Ground-state bootstrap of a loop of three Josephson junctions

Superconducting islands 1 and 2 and the ground, 0, are joined by the junctions 1–0 (area 2), 1–2 and 2–0. A junction of the default area, 1, has capacitance C and Josephson energy 10, in units of e²/2C. A further capacitance C joins 1–2. H = 4nᵀc⁻¹n + V, where c is the capacitance matrix in units of C, nⱼ = −i ∂/∂φⱼ counts Cooper pairs, with no cut-off, and
  V = −20 cos φ₁ − 10 cos φ₂ − 10 cos(φ₁ − φ₂).
Bound the ground energy E₀ on both sides.

Bounds, including derived ones, are rounded outwards (lower ones down, upper ones up). Gaps and growth factors come from the printed numbers.

Here c = [4, −2; −2, 3], so the charging energy is 1.5n₁² + 2n₁n₂ + 2n₂². The ground state is invariant under (φ₁, φ₂) → (−φ₁, −φ₂). For an angle θ, write i[H, θ] = 2κm with [θ, m] = i, and V′ = i[m, V]. The stationarity of m sin tθ is the recursion 2κt⟨m cos tθ m⟩ = ⟨V′ sin tθ⟩ − ½κt³⟨cos tθ⟩. For instance, at t = 1:
  θ = φ₁: κ = 1.5, m = (3n₁ + 2n₂)/3, V′ = (60 sin φ₁ + 20 sin φ₂ + 10 sin(φ₁ − φ₂))/3
    ⟨m cos θ m⟩ = (120 − 9⟨cos φ₁⟩ + 20⟨cos φ₂⟩ − 120⟨cos 2φ₁⟩ − 40⟨cos(φ₁ + φ₂)⟩ + 40⟨cos(φ₁ − φ₂)⟩ − 20⟨cos(2φ₁ − φ₂)⟩)/36
  θ = φ₁ − φ₂: κ = 1.5, m = (n₁ − 2n₂)/3, V′ = (20 sin φ₁ − 20 sin φ₂ + 30 sin(φ₁ − φ₂))/3
    ⟨m cos θ m⟩ = (60 + 40⟨cos φ₁⟩ + 40⟨cos φ₂⟩ − 9⟨cos(φ₁ − φ₂)⟩ − 40⟨cos(2φ₁ − φ₂)⟩ − 40⟨cos(φ₁ − 2φ₂)⟩ − 60⟨cos(2φ₁ − 2φ₂)⟩)/36
  θ = φ₂: κ = 2, m = 0.5n₁ + n₂, V′ = 10 sin φ₁ + 10 sin φ₂ − 5 sin(φ₁ − φ₂)
    ⟨m cos θ m⟩ = 1.25 + 0.625⟨cos φ₁⟩ − 0.25⟨cos φ₂⟩ − 1.25⟨cos(φ₁ + φ₂)⟩ + 1.25⟨cos(φ₁ − φ₂)⟩ − 1.25⟨cos 2φ₂⟩ − 0.625⟨cos(φ₁ − 2φ₂)⟩

For a real periodic F, H is the local energy ε = (H exp F)/exp F plus a positive form in the operators ∂ⱼ − ∂ⱼF. Take
  F = 2.2 cos φ₁ + 1.1 cos φ₂ + 1.6 cos(φ₁ − φ₂)
  ∂₁F = −2.2 sin φ₁ − 1.6 sin(φ₁ − φ₂)
  ∂₂F = −1.1 sin φ₂ + 1.6 sin(φ₁ − φ₂)
  ε = −6.76 − 18.46 cos φ₁ − 9.56 cos φ₂ + 3.63 cos 2φ₁ + 2.42 cos(φ₁ + φ₂) − 10.02 cos(φ₁ − φ₂) + 1.21 cos 2φ₂ + 1.76 cos(2φ₁ − φ₂) + 1.76 cos(φ₁ − 2φ₂) + 1.92 cos(2φ₁ − 2φ₂)
A sum of squares proves ε ≥ −32.56, so E₀ ≥ −32.56. With more harmonics,
  F = 2.84 cos φ₁ + 1.14 cos φ₂ − 0.15 cos 2φ₁ − 0.04 cos(φ₁ + φ₂) + 1.95 cos(φ₁ − φ₂) − 0.11 cos(2φ₁ − 2φ₂)
  ε = −10.308875 − 16.5482 cos φ₁ − 10.205 cos φ₂ + 5.1882 cos 2φ₁ + 3.3101 cos(φ₁ + φ₂) − 9.6991 cos(φ₁ − φ₂) + 1.2276 cos 2φ₂ − 1.278 cos 3φ₁ − 0.626 cos(2φ₁ + φ₂) + 3.3618 cos(2φ₁ − φ₂) − 0.1368 cos(φ₁ + 2φ₂) + 2.5354 cos(φ₁ − 2φ₂) + 0.0675 cos 4φ₁ + 0.03 cos(3φ₁ + φ₂) − 0.2969 cos(3φ₁ − φ₂) + 0.0044 cos(2φ₁ + 2φ₂) + 2.191875 cos(2φ₁ − 2φ₂) + 0.0044 cos(φ₁ − 3φ₂) − 0.3124 cos(3φ₁ − 2φ₂) − 0.2508 cos(2φ₁ − 3φ₂) + 0.033 cos(4φ₁ − 2φ₂) − 0.6435 cos(3φ₁ − 3φ₂) + 0.0363 cos(4φ₁ − 4φ₂)
Now ε ≥ −32.39, so E₀ ≥ −32.39.

At level L, an operator O combines products of up to L of V's exponentials, and of up to L − 1 with one nⱼ. Every state has ⟨O†O⟩ ≥ 0, and the ground state is stationary and has ⟨O†[H, O]⟩ ≥ 0 too. The least and greatest ⟨H⟩ that they allow bound E₀, by exactly checked semidefinite duals. The gap is from the lower bound to the best trial energy, relative to the zero-point energy, E₀ − min V ≈ 7.80.

L | operators | lower, from ⟨O†O⟩ alone | lower | upper | gap | seconds
1 | 9 | −32.54 | −32.51 | none | 0.039 | 0.06
2 | 33 | −32.2071 | −32.20302 | −31.63 | 9.1×10⁻⁵ | 0.3
3 | 75 | −32.20252 | −32.2023188 | −32.1988 | 6.9×10⁻⁷ | 4

Trial states give E₀ ≤ −31.09 (a product state) and E₀ ≤ −32.2023134 (all |nⱼ| ≤ 15). With constraints left out at level 2:

restriction | lower | distance from the best trial energy grows by
only multiples of one term's angle | −32.2034 | ×1.5
⟨O†[H, O]⟩ ≥ 0 only at level 1, stationarity kept | −32.2070 | ×6.6
no new operator uses φ₁ | −32.2047 | ×3.4
no new operator uses φ₁ − φ₂ | −32.2040 | ×2.4
no new operator uses φ₂ | −32.2036 | ×1.8

The constraints bound other means too. The last two columns are uncertified.

mean of | certified at level 2, with ⟨H⟩ ≤ the trial energy | an optimum of ⟨O†O⟩ ≥ 0 at level 1 | product state
cos φ₁ | [0.91333, 0.91339] | 0.91 | 0.92
cos(φ₁ − φ₂) | [0.89372, 0.89382] | 0.89 | 0.81
cos φ₂ | [0.87883, 0.87892] | 0.88 | 0.89
n₁² | [1.83003, 1.83075] | 1.68 | 1.49
n₁n₂ | [−0.76178, −0.76113] | −0.69 | 0 within 10⁻⁴
n₂² | [1.28389, 1.28476] | 1.16 | 1.03

O = −0.3 sin φ₁ + 0.3 sin φ₂ − sin(φ₁ − φ₂) has zero mean, ⟨O[H, O]⟩ ≤ 2.065 and ⟨O²⟩ ≥ 0.304, so E₁ − E₀ ≤ 6.793 (diagonalization gives 6.669). With a flux phase of π/2 on junction 1–2 instead, level 2 and a trial state put E₀ in [−27.95858, −27.95807], higher by at least 4.24. With a flux phase of π on junction 1–2 instead, level 2 and a trial state put E₀ in [−17.5666, −17.5592], higher by at least 14.6. The harmonic approximation min V + ½Σω, with min V ≈ −40 and ω ≈ 7.07, 8.94, gives −31.995, which is provably too high.